Keeping one direction of a positive remainder for a hindered plane rotor

(a) A plane rotor has H = −d²/dθ² + V with V = (1/2) cos θ + (1/2) cos 2θ, on 2π-periodic functions and in units of its rotational constant. E₀ is its lowest energy. Compare V with a solvable potential, then improve that bound by the Cauchy–Schwarz inequality.
(b) As in (a), with V = cos θ + (1/2) cos 2θ.
(c) As in (a), with V = 2 cos θ + (1/2) cos 2θ.

Bounds are rounded outwards (lower ones down, upper ones up). Percentages come from the rounded numbers as printed.

(a) The ground state has no node, so work among states even in θ. With c = cos θ ∈ [−1, 1], V = c² + c/2 − 1/2.

Without V, H₀ has the levels n², with φ = 1 at energy e₀ = 0 and a gap Δ = 1 above it. The remainder P = V + 9/16 is nonnegative,
  V + 9/16 = c² + c/2 + 1/16 = (c + 1/4)² ≥ 0
and dropping it gives E₀ ≥ −9/16.

Keep instead P ≥ |Pφ⟩⟨Pφ|/⟨P⟩ and H₀ ≥ e₀ + Δ(1 − |φ⟩⟨φ|). Their sum exceeds e₀ by at least the lower eigenvalue δ of a 2 × 2 matrix on the span of φ and Pφ, with trace Δ + ⟨P²⟩/⟨P⟩ and determinant Δ⟨P⟩. Averaging over the normalized measure, ⟨cⁿ⁺²⟩/⟨cⁿ⟩ = (n + 1)/(n + 2) and odd moments vanish, so ⟨c²⟩ = 1/2 and ⟨c⁴⟩ = 3/8. Then
  ⟨P⟩ = ⟨c² + c/2 + 1/16⟩ = 1/2 + 1/16 = 9/16
  ⟨P²⟩ = ⟨c⁴ + c³ + 3c²/8 + c/16 + 1/256⟩ = 3/8 + 3/16 + 1/256 = 145/256
  trace = 1 + (145/256)/(9/16) = 289/144 and determinant = 9/16
so E₀ ≥ −9/16 + δ = −9/16 + 289/288 − √((289/288)² − 9/16) > −0.2258. From above, φ itself gives E₀ ≤ −9/16 + 9/16 = 0.

Take ψ = 1 − c/3 − c²/6, so that ψ′ = (c/3 + 1/3) sin θ. With ⟨c⁶⟩ = 5/16 as well,
  norm = ⟨c⁴/36 + c³/9 − 2c²/9 − 2c/3 + 1⟩ = 1/96 − 1/9 + 1 = 259/288
  kinetic = ⟨−c⁴/9 − 2c³/9 + 2c/9 + 1/9⟩ = −1/24 + 1/9 = 5/72
  potential = ⟨c⁶/36 + c⁵/8 − 13c⁴/72 − 5c³/6 + 7c²/9 + 5c/6 − 1/2⟩ = 5/576 − 13/192 + 7/18 − 1/2 = −49/288
and E₀ ≤ (5/72 − 49/288)/(259/288) = −29/259 < −0.1119.

So −0.2258 ≤ E₀ ≤ −0.1119, a gap of 25% of the zero-point energy (0.450). Numerically (uncertified) E₀ ≈ −0.11292. On the same scale the lower bounds −0.5625 and −0.2258 miss it by 100% and 25%, and the upper bounds 0.0000 and −0.1119 by 25% and 0.23%. The projection recovers 75% of what dropping P lost.

(b) With c = cos θ ∈ [−1, 1], V = c² + c − 1/2.

Without V, H₀ has the levels n², with φ = 1 at energy e₀ = 0 and a gap Δ = 1 above it. The remainder P = V + 3/4 is nonnegative,
  V + 3/4 = c² + c + 1/4 = (c + 1/2)² ≥ 0
and dropping it gives E₀ ≥ −3/4.

Averaging over the normalized measure, ⟨cⁿ⁺²⟩/⟨cⁿ⟩ = (n + 1)/(n + 2) and odd moments vanish, so ⟨c²⟩ = 1/2 and ⟨c⁴⟩ = 3/8. Then
  ⟨P⟩ = ⟨c² + c + 1/4⟩ = 1/2 + 1/4 = 3/4
  ⟨P²⟩ = ⟨c⁴ + 2c³ + 3c²/2 + c/2 + 1/16⟩ = 3/8 + 3/4 + 1/16 = 19/16
  trace = 1 + (19/16)/(3/4) = 31/12 and determinant = 3/4
so E₀ ≥ −3/4 + δ = −3/4 + 31/24 − √((31/24)² − 3/4) = −5/12 > −0.417. From above, φ itself gives E₀ ≤ −3/4 + 3/4 = 0.

Take ψ = 1 − c/2 − c²/4, so that ψ′ = (c/2 + 1/2) sin θ. With ⟨c⁶⟩ = 5/16 as well,
  norm = ⟨c⁴/16 + c³/4 − c²/4 − c + 1⟩ = 3/128 − 1/8 + 1 = 115/128
  kinetic = ⟨−c⁴/4 − c³/2 + c/2 + 1/4⟩ = −3/32 + 1/4 = 5/32
  potential = ⟨c⁶/16 + 5c⁵/16 − c⁴/32 − 11c³/8 + c²/8 + 3c/2 − 1/2⟩ = 5/256 − 3/256 + 1/16 − 1/2 = −55/128
and E₀ ≤ (5/32 − 55/128)/(115/128) = −7/23 < −0.304.

So −0.417 ≤ E₀ ≤ −0.304, a gap of 26% of the zero-point energy (0.427). Numerically (uncertified) E₀ ≈ −0.3235. On the same scale the lower bounds −0.750 and −0.417 miss it by 100% and 22%, and the upper bounds 0.000 and −0.304 by 76% and 4.6%. The projection recovers 78% of what dropping P lost.

(c) With c = cos θ ∈ [−1, 1], V = c² + 2c − 1/2.

Without V, H₀ has the levels n², with φ = 1 at energy e₀ = 0 and a gap Δ = 1 above it. The remainder P = V + 3/2 is nonnegative,
  V + 3/2 = c² + 2c + 1 = (c + 1)² ≥ 0
and dropping it gives E₀ ≥ −3/2.

Averaging over the normalized measure, ⟨cⁿ⁺²⟩/⟨cⁿ⟩ = (n + 1)/(n + 2) and odd moments vanish, so ⟨c²⟩ = 1/2 and ⟨c⁴⟩ = 3/8. Then
  ⟨P⟩ = ⟨c² + 2c + 1⟩ = 1/2 + 1 = 3/2
  ⟨P²⟩ = ⟨c⁴ + 4c³ + 6c² + 4c + 1⟩ = 3/8 + 3 + 1 = 35/8
  trace = 1 + (35/8)/(3/2) = 47/12 and determinant = 3/2
so E₀ ≥ −3/2 + δ = −3/2 + 47/24 − √((47/24)² − 3/2) = 11/24 − √1345/24 > −1.070. From above, φ itself gives E₀ ≤ −3/2 + 3/2 = 0.

Take ψ = 1 − c + c²/2, so that ψ′ = (1 − c) sin θ. With ⟨c⁶⟩ = 5/16 as well,
  norm = ⟨c⁴/4 − c³ + 2c² − 2c + 1⟩ = 3/32 + 1 + 1 = 67/32
  kinetic = ⟨−c⁴ + 2c³ − 2c + 1⟩ = −3/8 + 1 = 5/8
  potential = ⟨c⁶/4 − c⁵/2 − c⁴/8 + 5c³/2 − 4c² + 3c − 1/2⟩ = 5/64 − 3/64 − 2 − 1/2 = −79/32
and E₀ ≤ (5/8 − 79/32)/(67/32) = −59/67 < −0.880.

So −1.070 ≤ E₀ ≤ −0.880, a gap of 34% of the zero-point energy (0.565). Numerically (uncertified) E₀ ≈ −0.9355. On the same scale the lower bounds −1.500 and −1.070 miss it by 100% and 24%, and the upper bounds 0.000 and −0.880 by 166% and 9.8%. The projection recovers 76% of what dropping P lost. Temple's inequality can't use this φ and this gap, because ⟨P⟩ ≥ Δ.